A sum of squares for an Anderson impurity model on the complete bipartite graph of 3 + 3 sites

The operator cᵢσ removes an electron of spin σ, with nᵢσ = c†ᵢσcᵢσ and nᵢ = nᵢ↑ + nᵢ↓. Summing over both spins, over all sites and over the bonds 1–4, 1–5, 1–6, 2–4, 2–5, 2–6, 3–4, 3–5, 3–6, H = −Σ t(c†ᵢσcⱼσ + h.c.) + Σ U nᵢ↑nᵢ↓ + Σ ε nᵢ. There are N particles. Enclose the lowest eigenvalue E₀ for
  (a) t = 3; U = 6 on site 1 and 0 elsewhere; ε = −4 on site 1 and 0 elsewhere; N = 5
  (b) t = 1; U = 8 on site 1 and 0 elsewhere; ε = −6 on site 1 and 0 elsewhere; N = 5

Bounds are rounded outwards (lower ones down, upper ones up). Percentages come from the rounded numbers as printed.

(a) The aim is to write the energy as a constant plus squares A†A, whose means cannot be negative. H is unchanged by complex conjugation, ↑ ↔ ↓ and the site permutations (4 5 6), (2 3) and (4 5). Average the ground state over the group that these generate, and write ≃ between operators that then have equal means. Then H ≃ −8n₁↑ − 36c†₁↑c₄↑ − 72c†₂↑c₄↑ + 6n₁↑n₁↓. Take
  A₁ = c₁↑ + c₂↑ + c₃↑ − c₄↑ − c₅↑ − c₆↑
    A₁†A₁ = n₁↑ + n₂↑ + n₃↑ + n₄↑ + n₅↑ + n₆↑ + (c†₁↑c₂↑ + c†₁↑c₃↑ − c†₁↑c₄↑ − c†₁↑c₅↑ − c†₁↑c₆↑ + c†₂↑c₃↑ − c†₂↑c₄↑ − c†₂↑c₅↑ − c†₂↑c₆↑ − c†₃↑c₄↑ − c†₃↑c₅↑ − c†₃↑c₆↑ + c†₄↑c₅↑ + c†₄↑c₆↑ + c†₅↑c₆↑ + h.c.) ≃ n₁↑ + 2n₂↑ + 3n₄↑ + 4c†₁↑c₂↑ − 6c†₁↑c₄↑ + 2c†₂↑c₃↑ − 12c†₂↑c₄↑ + 6c†₄↑c₅↑
  A₂ = c†₁↑ − n₁↓c†₁↑
    A₂†A₂ = 1 − n₁↑ − n₁↓ + n₁↑n₁↓ ≃ 1 − 2n₁↑ + n₁↑n₁↓
  A₃ = c†₁↑ + c†₂↑ + c†₃↑ + c†₄↑ + c†₅↑ + c†₆↑
    A₃†A₃ = 6 − n₁↑ − n₂↑ − n₃↑ − n₄↑ − n₅↑ − n₆↑ − (c†₁↑c₂↑ + c†₁↑c₃↑ + c†₁↑c₄↑ + c†₁↑c₅↑ + c†₁↑c₆↑ + c†₂↑c₃↑ + c†₂↑c₄↑ + c†₂↑c₅↑ + c†₂↑c₆↑ + c†₃↑c₄↑ + c†₃↑c₅↑ + c†₃↑c₆↑ + c†₄↑c₅↑ + c†₄↑c₆↑ + c†₅↑c₆↑ + h.c.) ≃ 6 − n₁↑ − 2n₂↑ − 3n₄↑ − 4c†₁↑c₂↑ − 6c†₁↑c₄↑ − 2c†₂↑c₃↑ − 12c†₂↑c₄↑ − 6c†₄↑c₅↑
Let W = 3A₁†A₁ + 4A₂†A₂ + 3A₃†A₃, and compare it with the energy term by term:
operator | coefficient in W | in H
c†₁↑c₄↑ | 3·(−6) + 3·(−6) = −36 | −36
c†₂↑c₄↑ | 3·(−12) + 3·(−12) = −72 | −72
n₁↑n₁↓ | 4 | 6
n₁↑ | 3 + 4·(−2) + 3·(−1) = −8 | −8
c†₁↑c₂↑ | 3·4 + 3·(−4) = 0 | 0
n₂↑ | 3·2 + 3·(−2) = 0 | 0
c†₂↑c₃↑ | 3·2 + 3·(−2) = 0 | 0
n₄↑ | 3·3 + 3·(−3) = 0 | 0
c†₄↑c₅↑ | 3·6 + 3·(−6) = 0 | 0
1 | 4 + 3·6 = 22 | 0
So H ≃ W − 22 + 2n₁↑n₁↓. As ⟨W⟩ ≥ 0 and products of n's have means in [0, 1] and the other terms in [−½, ½], E₀ ≥ −22.

For an upper bound, take the product (unnormalized; a ket lists its sites' occupations 0, ↑, ↓ or 2, and its own creation operators stand in the order of those sites, ↑ before ↓):
  4|2↑0⟩ + 3|20↑⟩ − 5|↑20⟩ − 7|↑↑↓⟩ + 4|↑↓↑⟩ − 6|↑02⟩ + 3|↓↑↑⟩ − 2|02↑⟩ + 3|0↑2⟩ on sites 1, 3 and 5, with ⟨c†₁↑c₅↑⟩ = 43/173, ⟨c†₁↓c₅↓⟩ = 55/173, ⟨c†₃↑c₅↑⟩ = 74/173, ⟨c†₃↓c₅↓⟩ = 65/173, ⟨n₁↑n₁↓⟩ = 25/173, ⟨n₁↑⟩ = 151/173, ⟨n₁↓⟩ = 34/173
  4|200⟩ + 3|↑↓0⟩ + 3|↑0↓⟩ − 3|↓↑0⟩ − 3|↓0↑⟩ + 2|020⟩ + 2|0↑↓⟩ − 2|0↓↑⟩ + 2|002⟩ on sites 2, 4 and 6, with ⟨c†₂↑c₄↑⟩ = ⟨c†₂↓c₄↓⟩ = ⟨c†₂↑c₆↑⟩ = ⟨c†₂↓c₆↓⟩ = 6/17
The blocks are created one after another. Between two of them, hopping has mean 0, and densities are independent. This gives −6·(43/173) − 6·(55/173) − 24·(6/17) − 6·(74/173) − 6·(65/173) = −49086/2941 from the hopping, 6·(25/173) = 150/173 from the interaction and −4·(151/173) − 4·(34/173) = −740/173 from the site terms. So ⟨H⟩ ≤ −20.1006.

Hence −22 ≤ E₀ ≤ −20.1006, a gap of 11% of the energy that the trial state gains by hopping (16.690). Numerically (uncertified) E₀ ≈ −21.3132, so the upper bound has 64% of the slack.

(b) Average as before. Then H ≃ −12n₁↑ − 12c†₁↑c₄↑ − 24c†₂↑c₄↑ + 8n₁↑n₁↓. Take
  A₁ = c₁↑ + c₂↑ + c₃↑ − c₄↑ − c₅↑ − c₆↑
    A₁†A₁ = n₁↑ + n₂↑ + n₃↑ + n₄↑ + n₅↑ + n₆↑ + (c†₁↑c₂↑ + c†₁↑c₃↑ − c†₁↑c₄↑ − c†₁↑c₅↑ − c†₁↑c₆↑ + c†₂↑c₃↑ − c†₂↑c₄↑ − c†₂↑c₅↑ − c†₂↑c₆↑ − c†₃↑c₄↑ − c†₃↑c₅↑ − c†₃↑c₆↑ + c†₄↑c₅↑ + c†₄↑c₆↑ + c†₅↑c₆↑ + h.c.) ≃ n₁↑ + 2n₂↑ + 3n₄↑ + 4c†₁↑c₂↑ − 6c†₁↑c₄↑ + 2c†₂↑c₃↑ − 12c†₂↑c₄↑ + 6c†₄↑c₅↑
  A₂ = c†₁↑ − n₁↓c†₁↑
    A₂†A₂ = 1 − n₁↑ − n₁↓ + n₁↑n₁↓ ≃ 1 − 2n₁↑ + n₁↑n₁↓
  A₃ = c†₁↑ + c†₂↑ + c†₃↑ + c†₄↑ + c†₅↑ + c†₆↑
    A₃†A₃ = 6 − n₁↑ − n₂↑ − n₃↑ − n₄↑ − n₅↑ − n₆↑ − (c†₁↑c₂↑ + c†₁↑c₃↑ + c†₁↑c₄↑ + c†₁↑c₅↑ + c†₁↑c₆↑ + c†₂↑c₃↑ + c†₂↑c₄↑ + c†₂↑c₅↑ + c†₂↑c₆↑ + c†₃↑c₄↑ + c†₃↑c₅↑ + c†₃↑c₆↑ + c†₄↑c₅↑ + c†₄↑c₆↑ + c†₅↑c₆↑ + h.c.) ≃ 6 − n₁↑ − 2n₂↑ − 3n₄↑ − 4c†₁↑c₂↑ − 6c†₁↑c₄↑ − 2c†₂↑c₃↑ − 12c†₂↑c₄↑ − 6c†₄↑c₅↑
Let W = A₁†A₁ + 6A₂†A₂ + A₃†A₃:
operator | in W | in H
c†₁↑c₄↑ | −6 − 6 = −12 | −12
c†₂↑c₄↑ | −12 − 12 = −24 | −24
n₁↑n₁↓ | 6 | 8
n₁↑ | 1 + 6·(−2) − 1 = −12 | −12
c†₁↑c₂↑ | 4 − 4 = 0 | 0
n₂↑ | 2 − 2 = 0 | 0
c†₂↑c₃↑ | 2 − 2 = 0 | 0
n₄↑ | 3 − 3 = 0 | 0
c†₄↑c₅↑ | 6 − 6 = 0 | 0
1 | 6 + 6 = 12 | 0
So H ≃ W − 12 + 2n₁↑n₁↓. Thus E₀ ≥ −12.

For an upper bound, take the product:
  2|2↑00⟩ + |20↑0⟩ + |200↑⟩ − 3|↑200⟩ − 3|↑↑↓0⟩ − 3|↑↑0↓⟩ + 2|↑↓↑0⟩ + 2|↑↓0↑⟩ − 2|↑020⟩ − 2|↑0↑↓⟩ + 2|↑0↓↑⟩ − 2|↑002⟩ on sites 1, 2, 4 and 5, with ⟨c†₁↑c₄↑⟩ = ⟨c†₁↑c₅↑⟩ = 0, ⟨c†₁↓c₄↓⟩ = ⟨c†₁↓c₅↓⟩ = 10/57, ⟨c†₂↑c₄↑⟩ = ⟨c†₂↑c₅↑⟩ = 20/57, ⟨c†₂↓c₄↓⟩ = ⟨c†₂↓c₅↓⟩ = 17/57, ⟨n₁↑n₁↓⟩ = ⟨n₁↓⟩ = 2/19, ⟨n₁↑⟩ = 1
  |20⟩ + |↑↓⟩ − |↓↑⟩ + |02⟩ on sites 3 and 6, with ⟨c†₃↑c₆↑⟩ = ⟨c†₃↓c₆↓⟩ = 1/2
This gives −4·(10/57) − 4·(20/57) − 4·(17/57) − 4·(1/2) = −302/57 from the hopping, 8·(2/19) = 16/19 from the interaction and −6 − 6·(2/19) = −126/19 from the site terms. So ⟨H⟩ = −632/57 ≤ −11.0877.

Hence −12 ≤ E₀ ≤ −11.0877, a gap of 17% of the energy that the trial state gains by hopping (5.298). Numerically E₀ ≈ −11.4436, so the lower bound has 61% of the slack.